Boundary terms in a cluster bound for the Hubbard model on the square lattice of staggered dimers at n = 1

Spin-½ electrons move on an infinite two-dimensional lattice with sites A and B in each cell. Each cell's bonds, with the far end's cell offset in brackets, are of three types:
  α (dimers): A–B, with t = 1
  β (between dimers): B–A(1,0), B–A(0,1), with t = 0.7
  γ (between dimers): B–A(1,1), with t = 0.7
Each site has four bonds.

  H = −Σ_bonds t T_ij + Σ_sites (U/2) q_i²,

with T_ij = Σ_σ (c†_iσ c_jσ + h.c.) and q_i = n_i − 1. Here U = 6. There is n = 1 electron per site, and e is the ground-state energy per site.

Take the cluster A00 B00 A01 A11, with sites numbered 1 to 4 in that order. Sites are named by position, so B10 is site B of cell (1,0). Which equalities between the means of equivalent operators raise its lower bound on e most, starting from equal weights?

Bounds are rounded outwards (lower ones down, upper ones up). Gaps and percentages come from the printed numbers.

Averaging a ground state over the lattice's symmetries keeps its energy and gives equivalent terms equal means. All sites are equivalent. So if a cluster operator h has the same total coefficient, for each type of term, as one cell of H, then 2e = ⟨h⟩, which is at least the lowest level λ of h over all sectors of particle number and Sᶻ. Particle–hole symmetry makes a chemical potential unnecessary. A cluster's means refer to the lowest state of h, or to a mixture if there are several. The cluster has the bonds α 12, β 23, γ 24. Equal weights give
  h = −T_12 − 1.4 T_23 − 0.7 T_24 + 1.5(q_1² + q_2² + q_3² + q_4²),
and e ≥ −1.1093. The largest sector has 36 states. Some of the means that should agree are (uncertified)
  q_1² 0.111, q_2² 0.316, q_3² 0.241, q_4² 0.052.

Upper bounds come from trial states. Uncorrelated sites, filled at random so as to minimize just the on-site terms, have energy 0. A Hartree–Fock state (local spins up to 0.44, hardly any net spin) gives e ≤ −0.3829. Separate strips holding 7/8 of the bonds, in matrix-product states of bond dimension 120, give e ≤ −0.4128. A gap is the distance from a lower bound to −0.4128, relative to the energy 0.4128 gained over the uncorrelated sites.

If operators F and G are equivalent in the lattice, a multiple of F − G may be added to h, and the best one forces ⟨F⟩ = ⟨G⟩. We write S_i for the spin at i, P_ij = c†_i↑ c†_i↓ c_j↓ c_j↑ + h.c. and X_ij = Σ_σ (c†_iσ c_jσ + h.c.)(n_i,−σ − ½). For the five types of operator whose means disagree most, among simple ones on up to three orbitals, imposing just the most violated relation gives
  q_2² − q_4², with mean 0.264: e ≥ −0.9467;
  X_13 − X_34, with mean 0.140: e ≥ −1.0619;
  X_43 − X_31, with mean 0.061: e ≥ −1.1024;
  S_1·S_3 − S_3·S_4, with mean 0.015: e ≥ −1.1077;
  P_34 − P_13, with mean 0.014: e ≥ −1.1061.
Each step below makes such trials and keeps the best, reoptimizing all coefficients. An arrow is a translation, and ~ another symmetry.
step | F | G | their sites | ⟨F⟩, ⟨G⟩ before | both after | lower bound | its rise as a share of the starting gap
1 | q_2² | q_4² | B00 ~ A11 | 0.316, 0.052 | 0.252 | −0.9467 | 23%
2 | q_4² | q_1² | A11 → A00 | 0.252, 0.090 | 0.214 | −0.8717 | 11%
3 | q_2² | q_3² | B00 ~ A01 | 0.214, 0.165 | 0.202 | −0.8639 | 1.1%
4 | X_13 | X_34 | A00 A01 ~ A01 A11 | 0.167, 0.042 | 0.082 | −0.8564 | 1.1%
5 | X_43 | X_31 | A11 A01 ~ A01 A00 | 0.082, 0.054 | 0.066 | −0.8561 | 0.04%
6 | S_1·S_3 | S_3·S_4 | A00 A01 ~ A01 A11 | 0.131, 0.113 | 0.123 | −0.8555 | 0.1%

Steps 4, 5 and 6 bring in operators that h did not contain. Rounded to three decimals, the final certificate adds to h
  2.701(q_2² − q_4²) + 1.168(q_4² − q_1²) + 0.757(q_2² − q_3²) + 0.122(X_13 − X_34) + 0.109(X_43 − X_31) + 0.137(S_1·S_3 − S_3·S_4).
With 0, 1, 2, … electrons the lowest levels are about 6.00, 0.37, −1.46, −1.711, −1.711, −1.711, −1.46, 0.37, 6.00. The proved minimum gives e ≥ −1.7112/2 = −0.8556. A separate certificate, not shown, has less rounded coefficients, and its own minimum over all particle numbers gives −0.8555.

Optimizing the weights of H's terms imposes 3 relations and gives −0.8639. Whole families add to that:
family | more relations | lower bound | share of that gap closed
+ X_ij | 2 | −0.8561 | 1.7%
+ P_ij | 1 | −0.8613 | 0.6%
+ q_i q_j | 1 | −0.8614 | 0.6%
+ S_i·S_j | 1 | −0.8614 | 0.6%
+ q_i² q_j² | 1 | −0.8619 | 0.4%
+ the families on up to two orbitals together | 6 | −0.8555 | 1.9%
The single families' largest mismatches at the optimized weights are X_13 0.167 against X_34 0.042; P_34 −0.033 against P_13 −0.067; q_3 q_4 −0.033 against q_1 q_3 −0.067; S_1·S_3 0.156 against S_3·S_4 0.131; q_1² q_3² 0.071 against q_3² q_4² 0.051.
The last row took <0.1 s from a warm start, and the six chosen relations reach 100% of its gain over their starting point.

The gap 0.4427 of the best bound splits among the terms of H by the difference of their uncertified means:
term | coefficient per site | mean in the bound | in the best trial state | part of the gap
q_i² | 3 | 0.2074 | 0.1117 | −0.287
T_ij on α bonds | −0.5 | 0.8934 | 0.9678 | −0.037
T_ij on β bonds | −0.7 | 1.1277 | 0.2482 | 0.616
T_ij on γ bonds | −0.35 | 0.6898 | 0.2582 | 0.151

Result: −0.8555 ≤ e ≤ −0.4128, a gap of 107%. The lower bound comes from the separate certificate for step 6. The best mean-field energy found, −0.3829, is too high by 0.0299 to 0.4726.